Stacking of close-packed layers, with V₂, V₃, V₅ and V₆

An infinite stack of close-packed layers has each layer in position A, B or C, unlike the one below. Let δₖ be 1 if layers i − k and i have the same position, and 0 otherwise. The energy is the sum over i of w = V₂δ₂ + V₃δ₃ + V₅δ₅ + V₆δ₆. Bound the least energy per layer, E₀, over all sequences, for (V₂, V₃, V₅, V₆) = (6, −3, −7, 5), (5, 4, 1, −1) and (3, 6, −1, −1).

Call a layer h if its two neighbours have the same position, and c otherwise. Then δ₂ = 1 after h, δ₃ = 1 after cc, δ₅ = 1 after ccch, cchh, chhc, hccc or hhcc and δ₆ = 1 after ccccc, cchcc, chcch, chchh, chhhc, hcchc, hchch, hchhh, hhchc, hhhch or hhhhh. A sequence is a walk v → v′ on 16 states, the last four symbols, and w(x) is the cost of appending x. For any function u, u(v′) − u(v) telescopes, so E₀ ≥ min [w + u(v′) − u(v)] over all steps. Any cycle's mean cost is an upper bound, and the best u reaches the minimum mean cycle.

For (6, −3, −7, 5), no step is cheaper than appending c to chcc, so E₀ ≥ −3 − 7 = −10. Howard's policy iteration chooses one step p from each state, at first the cheapest. It keeps the best cycle, reroutes the states that miss it, and solves u(v) = w − (cycle mean) + u(v′) along p. The next round takes the steps of least w + u(v′). The table gives each round's p, after rerouting, and its u.

v | w(c) | w(h) | p₁ | u₁ | p₂ | u₂
cccc | 2 | −1 | h | 0 | h | 24/5
ccch | 0 | −1 | h | −13/3 | h | 0
cchc | 2 | 6 | c | 5 | c | 42/5
cchh | −7 | 6 | c | −26/3 | c | −24/5
chcc | −10 | 11 | c | −7/3 | c | 3/5
chch | 0 | 11 | c | 16/3 | c | 46/5
chhc | −10 | 6 | c | −7 | c | −18/5
chhh | 5 | 6 | c | 10/3 | c | 36/5
hccc | −3 | −1 | c | 7/3 | h | 24/5
hcch | 5 | −1 | h | −13/3 | h | 0
hchc | −3 | 11 | c | 0 | c | 17/5
hchh | −7 | 11 | c | −26/3 | c | −24/5
hhcc | −10 | 6 | c | −7/3 | c | 3/5
hhch | 5 | 6 | c | 31/3 | h | 7
hhhc | −10 | 11 | c | −7 | c | −18/5
hhhh | 0 | 11 | c | −5/3 | c | 11/5

Gaps are relative to the full range of the energy per layer, from the minimum to the maximum mean cycle, 84/5.
Round 1: repeating (hhcccc) = 18R gives E₀ ≤ −16/3. The worst step, hhch → hchh, gives E₀ ≥ 6 − 26/3 − 31/3 = −13, a gap of 46%.
Round 2: repeating (hccch) = 5H gives E₀ ≤ −29/5. Take u = u₂. Then no excess Δ = w + u(v′) − u(v) + 29/5 is negative:

v | u | Δ(c) | Δ(h)
cccc | 24/5 | 39/5 | 0
ccch | 0 | 71/5 | 0
cchc | 42/5 | 0 | 63/5
cchh | −24/5 | 0 | 119/5
chcc | 3/5 | 0 | 81/5
chch | 46/5 | 0 | 14/5
chhc | −18/5 | 0 | 112/5
chhh | 36/5 | 0 | 34/5
hccc | 24/5 | 14/5 | 0
hcch | 0 | 96/5 | 0
hchc | 17/5 | 0 | 113/5
hchh | −24/5 | 0 | 144/5
hhcc | 3/5 | 0 | 56/5
hhch | 7 | 36/5 | 0
hhhc | −18/5 | 0 | 137/5
hhhh | 11/5 | 0 | 84/5

Δ vanishes along cchh → chhc → hhcc → hccc → ccch → cchh, which repeats (ccchh), the polytype 5H with layers ABCAB, so E₀ = (2V₂ + 2V₃ + 5V₅)/5 = −29/5. No other cycle ties. A cheapest fault, …(ccchh) cccchh (ccchh)…, pays 14/5 on hccc → cccc. Now vary V₅ alone. As E₀ is concave, certificates at the crossings and limits (not shown) prove the whole table.

a ground state | E₀ | range
(ccchh) = 5H | (6 + 5V₅)/5 | V₅ ≤ −21/5
(cccchh) = 18R | (3 + 5V₅)/6 | −21/5 ≤ V₅ ≤ −3/13
(cccch) = 10H | (2 + 2V₅)/5 | −3/13 ≤ V₅ ≤ 1/4
(cccchch) = 7H | (3 + 2V₅)/7 | 1/4 ≤ V₅ ≤ 11/2
(c) = 3C | 2 | V₅ ≥ 11/2

For (5, 4, 1, −1), no step is cheaper than appending c to chhh, so E₀ ≥ −1.

v | w(c) | w(h) | p₁ | u₁ | p₂ | u₂
cccc | 3 | 6 | h | 2 | h | 2
ccch | 0 | 6 | c | −2 | c | −2
cchc | 3 | 5 | c | 0 | c | 0
cchh | 1 | 5 | h | 0 | h | 0
chcc | 5 | 4 | h | −1 | h | −1
chch | 0 | 4 | c | −1 | c | −1
chhc | 5 | 5 | c | 3 | h | 1
chhh | −1 | 5 | c | −3 | c | −3
hccc | 4 | 6 | c | 4 | h | 2
hcch | −1 | 6 | c | −3 | c | −3
hchc | 4 | 4 | c | 1 | c | 1
hchh | 1 | 4 | h | −1 | h | −1
hhcc | 5 | 5 | h | 0 | h | 0
hhch | −1 | 5 | c | −2 | c | −2
hhhc | 5 | 4 | h | 0 | h | 0
hhhh | 0 | 4 | c | −2 | c | −2

Gaps are relative to the full range, 13/5.
Round 1: repeating (chc) = 6H gives E₀ ≤ 2. A worst step, chhc → hhch, gives E₀ ≥ 5 − 2 − 3 = 0, a gap of 77%.
Round 2: repeating (chc) = 6H gives E₀ ≤ 2. Take u = u₂. Then no excess Δ = w + u(v′) − u(v) − 2 is negative:

v | u | Δ(c) | Δ(h)
cccc | 2 | 1 | 0
ccch | −2 | 0 | 6
cchc | 0 | 0 | 2
cchh | 0 | 0 | 0
chcc | −1 | 6 | 0
chch | −1 | 0 | 2
chhc | 1 | 2 | 0
chhh | −3 | 0 | 4
hccc | 2 | 2 | 0
hcch | −3 | 0 | 7
hchc | 1 | 0 | 0
hchh | −1 | 1 | 0
hhcc | 0 | 5 | 0
hhch | −2 | 0 | 4
hhhc | 0 | 3 | 0
hhhh | −2 | 0 | 2

Δ vanishes along chch → hchc → chch, which repeats (ch), the polytype 4H with layers ABCB, so E₀ = (V₂ + V₆)/2 = 2. The only other such cycle, (cch) = 6H, shares no state with it, so there is no residual entropy. Now vary V₆ alone.

a ground state | E₀ | range
(cch) = 6H | 3 + V₆ | V₆ ≤ −1
(ch) = 4H | (5 + V₆)/2 | −1 ≤ V₆ ≤ 5/3
(ccchch) = 18R | 10/3 | V₆ ≥ 5/3

For (3, 6, −1, −1), no step is cheaper than appending c to cchh, so E₀ ≥ −1.

v | w(c) | w(h) | p₁ | u₁ | p₂ | u₂
cccc | 5 | 2 | h | 2 | h | 1
ccch | 0 | 2 | c | 1 | h | 0
cchc | 5 | 3 | h | 2 | h | 2
cchh | −1 | 3 | c | −1 | c | −1
chcc | 5 | 2 | h | 1 | h | 1
chch | 0 | 2 | c | 0 | c | 0
chhc | 5 | 3 | h | 1 | h | 1
chhh | −1 | 3 | c | −2 | c | −2
hccc | 6 | 2 | h | 2 | h | 1
hcch | −1 | 2 | c | 0 | c | 0
hchc | 6 | 2 | h | 1 | h | 1
hchh | −1 | 2 | c | −1 | c | −1
hhcc | 5 | 3 | h | 2 | h | 2
hhch | −1 | 3 | c | −1 | c | −1
hhhc | 5 | 2 | h | 0 | h | 0
hhhh | 0 | 2 | c | −1 | c | −1

Gaps are relative to the full range, 4.
Round 1: repeating (ch) = 4H gives E₀ ≤ 1. The worst step, ccch → cchh, gives E₀ ≥ 2 − 1 − 1 = 0, a gap of 25%.
Round 2: repeating (ch) = 4H gives E₀ ≤ 1. Take u = u₂. Then no excess Δ = w + u(v′) − u(v) − 1 is negative:

v | u | Δ(c) | Δ(h)
cccc | 1 | 4 | 0
ccch | 0 | 1 | 0
cchc | 2 | 3 | 0
cchh | −1 | 0 | 1
chcc | 1 | 4 | 0
chch | 0 | 0 | 0
chhc | 1 | 5 | 0
chhh | −2 | 0 | 3
hccc | 1 | 5 | 0
hcch | 0 | 0 | 0
hchc | 1 | 5 | 0
hchh | −1 | 0 | 0
hhcc | 2 | 3 | 0
hhch | −1 | 0 | 2
hhhc | 0 | 6 | 0
hhhh | −1 | 0 | 1

Δ vanishes along chch → hchc → chch, which repeats (ch), the polytype 4H with layers ABCB, so E₀ = (V₂ + V₆)/2 = 1. Other cycles, such as (chchh) = 10H and (chchhh) = 6H, have no excess either. In all, 9 steps on 7 states lie on such cycles. The largest eigenvalue of their adjacency matrix is the root 1.3247 of x³ − x − 1, whose logarithm, 0.281, is the residual entropy per layer. Now vary V₆ alone.

a ground state | E₀ | range
(chchhh) = 6H | 2 + V₆ | V₆ ≤ −1
(ch) = 4H | (3 + V₆)/2 | −1 ≤ V₆ ≤ 1/3
(chh) = 9R | 5/3 | V₆ ≥ 1/3